Delsarte–Yudin bounds for 105 pure states on ℂP⁶ with the softened repulsion 1/(r² + 0.25)³

N = 105 pure states of a system with 7 levels act as classical particles. Unit vectors x and y have the distance r = √(1 − |⟨x,y⟩|²). The energy E sums 1/(r² + 0.25)³ over all 5460 pairs, and E₀ is its minimum.

Bounds are rounded outwards (lower ones down, upper ones up). Gaps come from the printed bounds, and shares of the gap are rounded so that they add up.

With t = |⟨x,y⟩|², a pair has f(t) = 1/(1.25 − t)³. The zonal polynomials of ℂP⁶ are P₁ = (7t − 1)/6, P₂ = (36t² − 16t + 1)/21, P₃ = (165t³ − 135t² + 27t − 1)/56, P₄ = (715t⁴ − 880t³ + 330t² − 40t + 1)/126, … By the addition theorem, each structure factor S_k = 1 + (2/105) Σ_pairs P_k(t) is a sum of squares. For h = Σ c_k P_k,
E = 5512.5 c₀ − 52.5 h(1) + Σ_pairs (f − h) + 52.5 Σ_(k≥1) c_k S_k,
so E₀ ≥ 5512.5 c₀ − 52.5 h(1) if h ≤ f and c₁, c₂, … ≥ 0.

Where should h touch f? The uniform moments are ⟨t^j⟩ = 1/7, 1/28, 1/84, … If S₁ to S_m vanished, a particle's 104 partners would have Σ t^j = 105⟨t^j⟩ − 1 = 14, 11/4, 1/4, … up to j = m. Rule m, the Gauss or Radau quadrature for these sums, puts w partners at each root t of a polynomial. As f's derivatives are nonnegative, its Hermite interpolant there is an h ≤ f. Each has c_k ≥ 0, and proves E₀ ≥ 52.5 Σ w f. The last column is the rule's own 1 + Σ w P_(m+1)(t), which no real configuration can make negative. All entries are calculated from the unrounded t and w.
m | polynomial | t (w) | f(t) | lower bound | S_(m+1)
1 | 52t − 7 | 0.135 (104) | 0.7207 | 3934 | −1.5
2 | t(56t − 11) | 0 (32.73), 0.196 (71.27) | 0.5120, 0.8551 | 4079.2 | 0.85
At m = 3, 288t² + 40t − 13 has a root outside (0, 1). Rule 2 has S₄ = 1.4, S₅ = 0.71, S₆ = 1.1, S₇ = 0.97, S₈ = 1.0, and nothing negative up to k = 14, so by duality those degrees add nothing.

For an explicit h of degree 2, round the nodes to 0, 0.2, 0.2 (doubled where h is tangent). Calculated unrounded and shown to 5 decimals, f's divided differences are
order 0: 0.512, 0.86384, 0.86384
order 1: 1.75919, 2.46811
order 2: 3.5446
h = 0.512 + 1.75919t + 3.5446t(t − 0.2)
= 0.512 + 1.05027t + 3.5446t²
= 0.78863 + 2.25055 P₁ + 2.06768 P₂.
Here f − h = t(t − 0.2)² f⁽³⁾(ξ)/6 ≥ 0, h(1) = 5.1069 and E₀ ≥ 4079.

The best of 352 numerical descents has, numerically, 105 inequivalent sites, with t from 6×10⁻⁶ to 0.309. Its verified energy gives 4079.2 ≤ E₀ ≤ 4094.5. Random positions average 4483.5, so the correlation energy (the amount that the upper bound saves) is 389.0. Relative to the correlation energy, the gap is 41% at degree 1 and 3.9% at 2.

Of the remaining gap of 15.3, Σ (f − h) supplies 96.1% (all shares are uncertified, and from unrounded values). Here the trial's pairs are assigned to the relaxed optimum's nearest shell in t:
r | partners, relaxed | partners, trial | share of gap
0.896 | 71.3 | 63.37 | 53.2%
1.000 | 32.7 | 40.63 | 42.9%
The S_k supply 3.9%. Forbidding P_k at degree 2 adds the last column to the relative gap. A 0 means zero within the solvers' tolerance.
k | c_k | relaxed S_k | trial S_k | share of gap | loss
1 | 2.24 | 0 | 0.00011 | 0.1% | 330%
2 | 2.04 | 0 | 0.0055 | 3.8% | 37%

No slack term can exceed the gap, so a ground state has every r ≥ 0.34 (by interval bounds on the last f − h; the trial's least is 0.831) and S₁ ≤ 15.3/(52.5c₁) ≤ 0.14.